A correlation in the hard-core lattice gas on the sodalite net with two types of bond

The infinite sodalite net has sites A to F in each cell (x,y,z). With a bare letter meaning cell 0, the bonds of type 1 are the translates of A–C, A–D(1,0,0), B–C(0,1,0), B–D, C–E, C–F(1,0,0), D–E(0,1,0) and D–F; those of type 2 are the translates of A–B, A–E(0,0,−1), B–F(0,0,−1) and E–F. Each site holds n = 0 or 1 particles. The Boltzmann weight has a factor (1 − nᵢnⱼ) for each bond of type 1, 2^(nᵢnⱼ) for each bond of type 2 and (1/5)^nᵢ for each site. Bound ⟨nᵢnⱼ⟩ on sites E and F, averaged over the lattice's symmetries, in any periodic Gibbs state.

Bounds are rounded outwards (lower ones down, upper ones up), and the gaps between them come from the printed numbers.

Averaging over lattice symmetries keeps a state Gibbs. In a Gibbs state any finite set of free sites has Boltzmann probabilities given its boundary (the Dobrushin–Lanford–Ruelle equations), but the boundary's distribution is unknown. So any quantity's average lies between its least and greatest conditional mean, and terms that average to zero by symmetry may be added to it first. The tables give these conditional means, with one boundary state for each distinct row of means, and in each ⟨X⟩ is the wanted average. Boundary states that break an exclusion, or leave the free sites no allowed state, cannot occur and are left out.

Let site 0 = A be free, with the boundary 1 = C, 2 = D(1,0,0), 3 = B, 4 = E(0,0,−1). Take X = (n₀n₃ + n₀n₄)/2, Y = n₀ and V = (n₃ + n₄)/2. By symmetry ⟨Y⟩ = ⟨V⟩.
boundary | odds 0:1 | X | Y | V | X + (8/13)(Y − V)
0000 | 5:1 | 0 | 1/6 | 0 | 4/39
0001 | 5:2 | 1/7 | 2/7 | 1/2 | 0.011
0011 | 5:4 | 4/9 | 4/9 | 1 | 4/39
0100 | 1:0 | 0 | 0 | 0 | 0
0101 | 1:0 | 0 | 0 | 1/2 | −0.308
0111 | 1:0 | 0 | 0 | 1 | −0.615
X is least at 0000, 0100 and two other rows, so ⟨X⟩ ≥ 0. X + (8/13)(Y − V) is greatest at 0000 and 0011, so ⟨X⟩ ≤ 4/39.

Let sites 0 = A and 1 = B be free, with the boundary 2 = C, 3 = D(1,0,0), 4 = E(0,0,−1), 5 = C(0,1,0), 6 = D, 7 = F(0,0,−1). Take X = n₀n₁, Y = (n₀n₄ + n₁n₇)/2 and V = n₄n₇. By symmetry ⟨X⟩ = ⟨Y⟩ and ⟨Y⟩ = ⟨V⟩.
boundary | odds 00:01:10:11 | X | Y | V | X − (X − Y) − (Y − V) | X + (1/3)(X − Y) + (1/36)(Y − V)
000000 | 25:5:5:2 | 2/37 | 0 | 0 | 0 | 0.072
000001 | 25:10:5:4 | 1/11 | 7/44 | 0 | 0 | 115/1584
000010 | 5:0:1:0 | 0 | 0 | 0 | 0 | 0
001001 | 25:10:10:8 | 8/53 | 18/53 | 1 | 1.000 | 0.070
001010 | 5:0:2:0 | 0 | 1/7 | 0 | 0 | −0.044
001011 | 5:0:2:0 | 0 | 1/7 | 1 | 1.000 | −0.071
011011 | 1:0:0:0 | 0 | 0 | 1 | 1.000 | −0.028
X − (X − Y) − (Y − V) is least at 000000, 000001 and two other rows, so ⟨X⟩ ≥ 0. X + (1/3)(X − Y) + (1/36)(Y − V) is greatest at 000001, so ⟨X⟩ ≤ 115/1584.

Let sites 0 = A, 1 = C and 2 = D(1,0,0) be free, with the boundary 3 = B, 4 = E(0,0,−1), 5 = B(0,−1,0), 6 = E, 7 = F(1,0,0), 8 = B(1,0,0), 9 = E(1,1,0). Take X = (n₀n₃ + n₀n₄)/2, Y = n₀ and V = (n₃ + n₄)/2. By symmetry ⟨Y⟩ = ⟨V⟩.
boundary | odds 000:001:010:011:100 | X | Y | V | X + (4/15)(Y − V) | X + (8/13)(Y − V)
0000000 | 25:5:5:1:5 | 0 | 5/41 | 0 | 4/123 | 0.075
0000001 | 5:0:1:0:1 | 0 | 1/7 | 0 | 0.038 | 0.088
0000100 | 5:0:0:0:1 | 0 | 1/6 | 0 | 0.044 | 4/39
0100000 | 25:5:5:1:10 | 5/46 | 5/23 | 1/2 | 0.033 | −0.065
0100001 | 5:0:1:0:2 | 1/8 | 1/4 | 1/2 | 0.058 | −0.029
0100100 | 5:0:0:0:2 | 1/7 | 2/7 | 1/2 | 0.086 | 0.011
1100000 | 25:5:5:1:20 | 5/14 | 5/14 | 1 | 0.186 | −0.038
1100001 | 5:0:1:0:4 | 2/5 | 2/5 | 1 | 0.240 | 0.031
1100100 | 5:0:0:0:4 | 4/9 | 4/9 | 1 | 0.296 | 4/39
X + (4/15)(Y − V) is least at 0000000, so ⟨X⟩ ≥ 4/123. X + (8/13)(Y − V) is greatest at 0000100 and 1100100, so ⟨X⟩ ≤ 4/39.

Using every such identity gives a linear program for the boundary states' probabilities. Each row below adds one set of free sites, which replaces any that it contains. Gaps are relative to |⟨nᵢnⱼ⟩|, which is 0.0502 at the last row's midpoint.
region added | unknowns | ⟨nᵢnⱼ⟩ ≥ | ⟨nᵢnⱼ⟩ ≤ | gap | time
each single site | 15 | 0.000 | 0.102 | 203% | 0.01 s
A, B | 30 | 0.024 | 0.071 | 94% | 0.01 s
A, C | 54 | 0.041 | 0.062 | 42% | 0.02 s
E(0,0,−1), A, B | 78 | 0.047 | 0.062 | 30% | 0.03 s
A, C, D(1,0,0) | 96 | 0.048 | 0.062 | 28% | 0.03 s
E(0,0,−1), F(0,0,−1), A, B | 82 | 0.048 | 0.062 | 28% | 0.03 s
C(−1,0,−1), E(0,0,−1), F(0,0,−1), A, B | 480 | 0.0482 | 0.0518 | 7.2% | 0.5 s
C(−1,0,−1), D(0,0,−1), E(0,0,−1), F(0,0,−1), A, B | 576 | 0.0483 | 0.0518 | 7.0% | 0.4 s
A, C, D(1,0,0), E(1,0,0), F(1,0,0), A(1,0,1), B(1,0,1) | 1,104 | 0.0492 | 0.0511 | 3.8% | 2 s

In row 7, the range is [0.0000, 0.0721] from one region and its own symmetries alone, [0.0382, 0.0611] with identities between single sites and [0.0478, 0.0533] with those between pairs. The largest shifts, in total variation, that each neighbour alone can cause in a site's distribution sum to as much as 2×4/9 + 2×10/63 ≈ 1.21, so Dobrushin's criterion does not apply. With the weight 2^(nᵢnⱼ) changed to w^(nᵢnⱼ), row 7 gives [0.0241, 0.0258] at w = 5/4, [0.0311, 0.0333] at w = 3/2, [0.1032, 0.1089] at w = 3 and [0.3247, 0.3289] at w = 5.